A contact force in a quartic potential

(a) A particle on the line has H = −d²/dx² − 6δ(x) + V with V = 2x⁴ − 2x² − |x|/2 (ħ²/2m = 1). Enclose its lowest energy E₀.
(b) As in (a), with V = 2x⁴ − 2x² − |x|.
(c) As in (a), with V = 2x⁴ − 2x² − 9|x|.

Bounds are rounded outwards (lower ones down, upper ones up). Gaps and percentages come from the rounded numbers as printed.

(a) The ground state is even, so work on x > 0. The energy is ∫(ψ′² + Vψ²) − 3ψ(0)². Completing the square with any W gives ∫((ψ′ + Wψ)² + Uψ²), with U = V + W′ − W², plus a boundary term. The boundary term is (W(0) − 3)ψ(0)², so W(0) = 3 gives E₀ ≥ inf U.

For W = 3, U = 2x⁴ − 2x² − x/2 − 9, and
  U + 79/8 = 2x⁴ − 2x² − x/2 + 7/8 = 2(x² − 7/12)² + (1/3)(x − 3/4)² + 1/144 ≥ 0
so E₀ ≥ −79/8 = −9.875.

With W = 3 + ax, inf U is largest near a = −0.216. For W = 3 − 11x/50, U = 2x⁴ − 2x² − x/2 − 11/50 − (121x²/2500 − 33x/25 + 9), and
  U + 369/40 = 2x⁴ − 5121x²/2500 + 41x/50 + 1/200 = (x − 3/5)²(2x² + 251x/108 + 1/72) + 41x³/540 + 33x²/5000 ≥ 0
so E₀ ≥ −369/40 = −9.225.

With W = 3 + ax + bx², inf U is largest near a = −0.186 and b = −0.234. For W = 3 − 11x/60 − x²/4, U = 2x⁴ − 2x² − x/2 − x/2 − 11/60 − (x⁴/16 + 11x³/120 − 5279x²/3600 − 11x/10 + 9), and
  U + 827/90 = (x − 1/3)²(31x²/16 + 6x/5 + 1/20) + x²/900 ≥ 0
so E₀ ≥ −827/90 > −9.1889.

Upper bound. In this form of the energy a trial state needs no condition at 0. Take ψ = φ = e^(−3x), so that ψ′/φ = −3. Averaging over the normalized φ², ⟨xⁿ⁺¹⟩/⟨xⁿ⟩ = (n + 1)/6, so ⟨x⟩ = 1/6, ⟨x²⟩ = 1/18 and ⟨x⁴⟩ = 1/54. Then
  kinetic = 9
  potential = ⟨2x⁴ − 2x² − x/2⟩ = 1/27 − 1/9 − 1/12 = −17/108
Also ψ(0)²/∫φ² = 6, so E₀ ≤ (9 − 17/108 − 18) = −989/108 < −9.1574.

So −9.1889 ≤ E₀ ≤ −9.1574, a gap of 4.4% of the height above the sum of min V and the bare contact level (0.708). Numerically (uncertified) E₀ ≈ −9.15970. On the same scale the lower bounds −9.8750, −9.2250 and −9.1889 miss it by 101%, 9.2% and 4.1%, and the upper by 0.32%.

(b) The boundary term is (W(0) − 3)ψ(0)², so W(0) = 3 gives E₀ ≥ inf U.

For W = 3, U = 2x⁴ − 2x² − x − 9, and
  U + 154/15 = 2x⁴ − 2x² − x + 19/15 = 2(x² − 2/3)² + (2/3)(x − 3/4)² + 1/360 ≥ 0
so E₀ ≥ −154/15 > −10.2667.

With W = 3 + ax, inf U is largest near a = −0.304. For W = 3 − 5x/16, U = 2x⁴ − 2x² − x − 5/16 − (25x²/256 − 15x/8 + 9), and
  U + 1863/200 = 2x⁴ − 537x²/256 + 7x/8 + 1/400 = x(x − 3/5)²(2x + 12/5) + 399x²/6400 + 11x/1000 + 1/400 ≥ 0
so E₀ ≥ −1863/200 = −9.315.

With W = 3 + ax + bx², inf U is largest near a = −0.272 and b = −0.244. For W = 3 − 11x/40 − x²/4, U = 2x⁴ − 2x² − x − x/2 − 11/40 − (x⁴/16 + 11x³/80 − 2279x²/1600 − 33x/20 + 9), and
  U + 2319/250 = x(x − 7/20)²(31x/16 + 39/32) + 257x²/6400 + 9x/12800 + 1/1000 ≥ 0
so E₀ ≥ −2319/250 = −9.276.

Upper bound. Take ψ = (1 + x/16)φ with φ = e^(−3x), so that ψ′/φ = −3x/16 − 47/16. Averaging over the normalized φ², ⟨xⁿ⁺¹⟩/⟨xⁿ⟩ = (n + 1)/6, so ⟨x⟩ = 1/6, ⟨x²⟩ = 1/18, ⟨x³⟩ = 1/36, ⟨x⁴⟩ = 1/54, ⟨x⁵⟩ = 5/324 and ⟨x⁶⟩ = 5/324. Then
  norm = ⟨x²/256 + x/8 + 1⟩ = 1/4608 + 1/48 + 1 = 4705/4608
  kinetic = ⟨9x²/256 + 141x/128 + 2209/256⟩ = 1/512 + 47/256 + 2209/256 = 4513/512
  potential = ⟨x⁶/128 + x⁵/4 + 255x⁴/128 − 65x³/256 − 17x²/8 − x⟩ = 5/41472 + 5/1296 + 85/2304 − 65/9216 − 17/144 − 1/6 = −6937/27648
Also ψ(0)²/∫φ² = 6, so E₀ ≤ (4513/512 − 6937/27648 − 18)/(4705/4608) < −9.2419.

So −9.2760 ≤ E₀ ≤ −9.2419, a gap of 3.3% of the height above the sum of min V and the bare contact level (1.02). Numerically (uncertified) E₀ ≈ −9.24465. On the same scale the lower bounds −10.2667, −9.3150 and −9.2760 miss it by 100%, 6.9% and 3.1%, and the upper by 0.27%.

(c) The boundary term is (W(0) − 3)ψ(0)², so W(0) = 3 gives E₀ ≥ inf U.

For W = 3, U = 2x⁴ − 2x² − 9x − 9, and
  U + 371/20 = 2x⁴ − 2x² − 9x + 191/20 = 2(x² − 7/5)² + (18/5)(x − 5/4)² + 1/200 ≥ 0
so E₀ ≥ −371/20 = −18.55.

With W = 3 + ax, inf U is largest near a = −2.26. For W = 3 − 2x, U = 2x⁴ − 2x² − 9x − 2 − (4x² − 12x + 9), and
  U + 145/12 = 2x⁴ − 6x² + 3x + 13/12 = (x − 13/12)²(2x² + 13x/3 + 827/936) + (37/234)(x − 13/24)² ≥ 0
so E₀ ≥ −145/12 > −12.09.

With W = 3 + ax + bx², inf U is largest near a = −2.52 and b = 0.545. For W = 3 − 13x/5 + 4x²/5, U = 2x⁴ − 2x² − 9x + 8x/5 − 13/5 − (16x⁴/25 − 104x³/25 + 289x²/25 − 78x/5 + 9), and
  U + 58/5 = 34x⁴/25 + 104x³/25 − 339x²/25 + 41x/5 = x(x − 1)²(34x/25 + 1911/400) + (841/400)x(x − 37/29)² ≥ 0
so E₀ ≥ −58/5 = −11.6.

Upper bound. Take ψ = φ = e^(−5x/2), so that ψ′/φ = −5/2. Averaging over the normalized φ², ⟨xⁿ⁺¹⟩/⟨xⁿ⟩ = (n + 1)/5, so ⟨x⟩ = 1/5, ⟨x²⟩ = 2/25 and ⟨x⁴⟩ = 24/625. Then
  kinetic = 25/4
  potential = ⟨2x⁴ − 2x² − 9x⟩ = 48/625 − 4/25 − 9/5 = −1177/625
Also ψ(0)²/∫φ² = 5, so E₀ ≤ (25/4 − 1177/625 − 15) = −26583/2500 < −10.63.

So −11.60 ≤ E₀ ≤ −10.63, a gap of 13% of the height above the sum of min V and the bare contact level (7.75). Numerically (uncertified) E₀ ≈ −10.780. On the same scale the lower bounds −18.55, −12.09 and −11.60 miss it by 100%, 17% and 11%, and the upper by 1.9%.